The one-dimensional soft-Coulomb model of Li₂³⁺

Three electrons on a continuous line repel by w(r) = 1/√(r² + 1), in atomic units. Fixed nuclei of charges 3 and 3 at x = −0.75 and 0.75 attract each with v(x) = −3/√((x + 0.75)² + 1) − 3/√((x − 0.75)² + 1). E is the lowest doublet. Nuclear repulsion is not included.

Bounds, including those on v, orbital energies and Onsager's cost, are rounded outwards (lower ones down, upper ones up). Gaps and the percentage recovered come from the printed numbers.

Cutting the line at ±6 with Neumann conditions can only lower E, and v ≥ −1.001 outside. With one, two or three electrons out there, their repulsion dropped and the rest bounded as below, the energy is at least −7.963 − 1.001 = −8.964, −4.368 − 2 × 1.001 = −6.370 or −3 × 1.001 = −3.003. So a lower bound for |x| < 6 holds on the whole line, up to −8.964.

At the nuclei, v(0.75) = −3/√3.25 − 3 = −4.664. Inside the cuts, orbitals 1 to 6 have energies of at least −4.368, −3.375, −2.442, −1.811, −1.388, −1.129. Dropping w gives E ≥ −2 × 4.368 − 3.375 = −12.111.

Onsager: w is positive definite, so the three electrons with countercharges 1.4 and 1.4 at −0.75 and 0.75 have energy ≥ 0, self-terms included. In place of their repulsion, v becomes −1.6/√((x + 0.75)² + 1) − 1.6/√((x − 0.75)² + 1), at a cost of ½(3 + 1.4² + 1.4²)w(0) + 1.96w(1.5) ≤ 4.548. The new levels inside the cuts give E ≥ −2 × 2.233 − 1.531 − 4.548 = −10.545, recovering 79% of w's effect (about 1.97).

A preliminary trial state gives E ≤ −10.14. Bazley's inequality w ≥ P[P(w + c)⁻¹P]⁻¹P − c holds for any projection P and shift c > 0. If P keeps the orbital products with energy under the cutoff −10.14 + 3c, all others stay at or above −10.14, and a finite matrix gives the bound. Projected singly, the pairs in the orbitals (1,1,2), even or odd under exchange, would trade means for harmonic means:
pair | number | ⟨w⟩ | 1/⟨1/(w + 0.2)⟩ − 0.2
(1,1) even | 1 | 0.789 | 0.751
(1,2) odd | 1.5 | 0.674 − 0.112 ≈ 0.562 | 0.530
(1,2) even | 0.5 | 0.674 + 0.112 ≈ 0.786 | 0.746
First order is about −12.111 + 0.789 + 1.5 × 0.562 + 0.5 × 0.786 ≈ −10.086. The cutoff −9.54 keeps eleven doublets and gives −10.159. The best trial state's main configurations in the first eight orbitals have these uncertified weights.
orbitals | energy | in that matrix's lowest state | in the best trial state (hard-wall orbitals)
(1,1,2) | −2 × 4.368 − 3.375 = −12.111 | 0.9709 | 0.9658
(1,2,3) | −4.368 − 3.375 − 2.442 = −10.185 | 0.0156 | 0.0178
(1,1,4) | −2 × 4.368 − 1.811 = −10.547 | 0.0131 | 0.0149
(1,1,6) | −2 × 4.368 − 1.129 = −9.865 | 0.0004 | 0.0006
(1,2,5) | −4.368 − 3.375 − 1.388 = −9.131 | left out | 0.0003
all others | – | under 0.0005 | 0.0006

Rayleigh–Ritz with walls at ±6 gives upper bounds, and gaps are relative to w's effect, 1.97.
c | cutoff | Neumann states | lower | upper | gap | time
0.2 | −9.54 | 11 | −10.159 | −10.139 | 1.0% | 50 ms
0.7 | −8.04 | 31 | −10.1464 | −10.1413 | 0.26% | 60 ms
1.5 | −5.64 | 121 | −10.14298 | −10.14207 | 0.046% | 90 ms
3 | −1.14 | 514 | −10.142356 | −10.142262 | 0.0048% | 0.34 s
5 | 4.86 | 1328 | −10.142300 | −10.142282 | 0.00091% | 1.9 s
With fewer states, Neumann cuts at ±1 give −10.583 inside but only −13.521 outside, and walls there give −4.362. Neumann cuts at ±3 give −10.180 inside and −9.958 outside, and walls there give −10.106. Altogether −10.142300 ≤ E ≤ −10.142282.

Moving the two nuclei gives:
distance | nuclear repulsion | that plus E
0.5 | 9w(0.5) = 8.0498 | [−3.03712, −3.03694]
1 | 9w(1) = 6.3640 | [−4.31706, −4.31693]
1.5 | 9w(1.5) = 4.9923018 | [−5.149999, −5.149980]
2 | 9w(2) = 4.0249 | [−5.55816, −5.55787]
3 | 9w(3) = 2.8460 | [−5.79902, −5.79883]
The total falls at each step outwards.